Bound states of a network with ten attractive vertices and three leads

The wires are AB, AF, BC, CD, DE, EF, EH, FG, GJ, HI, JK, JL of length 1. Half-infinite leads start at E (two of them) and L. A continuous ψ has the energy ∫ψ′² + Σαψ(vertex)², with α = −2 at A, B, C, D, F, G, H, I, K and L; α = 0 at E and J. Count the levels λ = −κ² below the continuum, and bound them.

Bounds on λ and κ are rounded outwards (lower ones down, upper ones up), and for the supersolution κ coth κℓ is rounded down and κ/sinh κℓ up. Percentages and factors come from the printed bounds, and are rounded up.

For given vertex values, named after the vertices, the least energy is approached with ψ linear on the wires and nearly constant on the leads:

3E² + F² − I² + 3J² − K² − L² − 2AB − 2AF − 2BC − 2CD − 2DE − 2EF − 2EH − 2FG − 2GJ − 2HI − 2JK − 2JL
= −(I + H)² + (H − E)² − (K + J)² − (L + J)² + 5(J − G/5)² − (1/5)(G + 5F)² + 2(E − D/2 − F/2)² − (1/2)(D + 2C + F)² + 2(C − B/2 + F/2)² − (1/2)(B + 2A − F)² + 2(A − F)² + 4F².

With six negative squares, there are exactly six negative levels.

Cutting every wire at its midpoint lowers all levels, and forcing ψ = 0 at a vertex's neighbours raises the lowest. Either way, each attractive vertex is left at the centre of a star, whose κ solves one equation.

vertex | cut star | pinned star
A, B, C, D, G, H | κ[2 tanh(κ/2)] = 2, κ ≤ 1.544 | unbound: Σ1/ℓ = 2 ≥ 2
F | κ[3 tanh(κ/2)] = 2, κ ≤ 1.223 | unbound: Σ1/ℓ = 3 ≥ 2
I, K | κ[tanh(κ/2)] = 2, κ ≤ 2.4 | κ[coth(κ)] = 2, κ ≥ 1.91
L | κ[1 + tanh(κ/2)] = 2, κ ≤ 1.279 | κ[1 + coth(κ)] = 2, κ ≥ 0.796

So −5.76 ≤ λ₁ ≤ −3.64.

For given vertex values, the least energy plus κ²∫ψ² is a quadratic form. Its matrix Q has the diagonal α + κ×(leads) + Σκ coth κℓ and the off-diagonals −κ/sinh κℓ. At κ = 2.07, (κ coth κℓ, κ/sinh κℓ) is (2.136, 0.531) for ℓ = 1. Rounded down and applied to (1, 1, 1, 1, 1, 1, 1, 5, 20, 1, 4, 1), Q gives

A: 2.272×1 − 0.531×(1 + 1) = 1.21
B: 2.272×1 − 0.531×(1 + 1) = 1.21
C: 2.272×1 − 0.531×(1 + 1) = 1.21
D: 2.272×1 − 0.531×(1 + 1) = 1.21
E: 10.548×1 − 0.531×(1 + 1 + 5) = 6.831
F: 4.408×1 − 0.531×(1 + 1 + 1) = 2.815
G: 2.272×1 − 0.531×(1 + 1) = 1.21
H: 2.272×5 − 0.531×(1 + 20) = 0.209
I: 0.136×20 − 0.531×5 = 0.065
J: 6.408×1 − 0.531×(1 + 4 + 1) = 3.222
K: 0.136×4 − 0.531×1 = 0.013
L: 2.206×1 − 0.531×1 = 1.675

Such a positive vector with no negative row (a supersolution) makes Q positive semidefinite, so λ₁ ≥ −4.2849. In general Q has one negative pivot for each level below −κ². Take the pivots from A to L.

At κ = 2.06 they are 2.26, 2.13, 2.12, 2.12, 10.4, 4.22, 2.19, 2.23, 0.00017, 6.25, 0.082, 2.12, and at 2.059 the negative one is I's −0.00097, so −4.2436 ≤ λ₁ ≤ −4.2394.
At κ = 1.976 they are 2.11, 1.96, 1.95, 1.95, 9.95, 3.97, 2.03, 2.08, −0.097, 6.01, 0.0015, 0.162, and at 1.975 the negative ones are I's −0.098 and L's −3.2, so −3.9046 ≤ λ₂ ≤ −3.9006.
At κ = 1.441 they are 1.22, 0.797, 0.569, 0.307, 6.02, 0.548, 0.270, 0.716, −1.12, 2.60, −0.589, 0.921, and at 1.44 the negative ones are H's −0.85, J's −29 and K's −0.37, so −2.0765 ≤ λ₃ ≤ −2.0736.
At κ = 1.114 they are 0.766, −0.111, 6.83, 0.668, 5.37, 1.14, 0.177, 0.639, −1.67, 0.340, −2.59, 0.027, and at 1.113 the negative ones are B's −0.11, I's −1.7, K's −4.1 and L's −0.029, so −1.2410 ≤ λ₄ ≤ −1.2387.
At κ = 0.945 they are 0.563, −0.768, 1.54, 0.076, −4.16, 10.5, 0.491, 0.378, −2.70, 2.27, −1.05, 0.00026, and at 0.944 the negative ones are B's −0.77, E's −4.6, I's −2.7, K's −1.1 and L's −0.0028, so −0.8931 ≤ λ₅ ≤ −0.8911.
At κ = 0.803 they are 0.412, −1.55, 0.935, −0.454, 7.01, 2.05, 0.018, −1.45, −0.236, 134, −0.800, 0.0032, and at 0.802 the negative ones are B's −1.6, D's −0.46, H's −1.8, I's −0.34, K's −0.80 and L's −0.00094, so −0.6449 ≤ λ₆ ≤ −0.6432.

Against those upper bounds, κ² of the deepest cut stars overstates the binding energies by at most 36%, 48%, 15%, 93%, a factor of 2.7 and a factor of 3.8, and the supersolution, with κ set just above the numerical ground state's, overstates the first by at most 1.1%.

With R the inverse of the zero-energy form's matrix, changing one α by −1/Rᵥᵥ makes that form singular, and a level passes through zero.

vertex | α | Rᵥᵥ | the count becomes
A | −2 | 3/4 | 7 for α < −10/3
B | −2 | 1/4 | 7 for α < −6
C | −2 | 3/4 | 7 for α < −10/3
D | −2 | 1/4 | 7 for α < −6
E | 0 | 3/4 | 7 for α < −4/3
F | −2 | 1/4 | 7 for α < −6
G | −2 | 5/4 | 7 for α < −14/5
H | −2 | 7/4 | 7 for α < −18/7 ≈ −2.57
I | −2 | 3/4 | 7 for α < −10/3
J | 0 | 1/4 | 7 for α < −4
K | −2 | −3/4 | 5 for α ≥ −2/3
L | −2 | −3/4 | 5 for α ≥ −2/3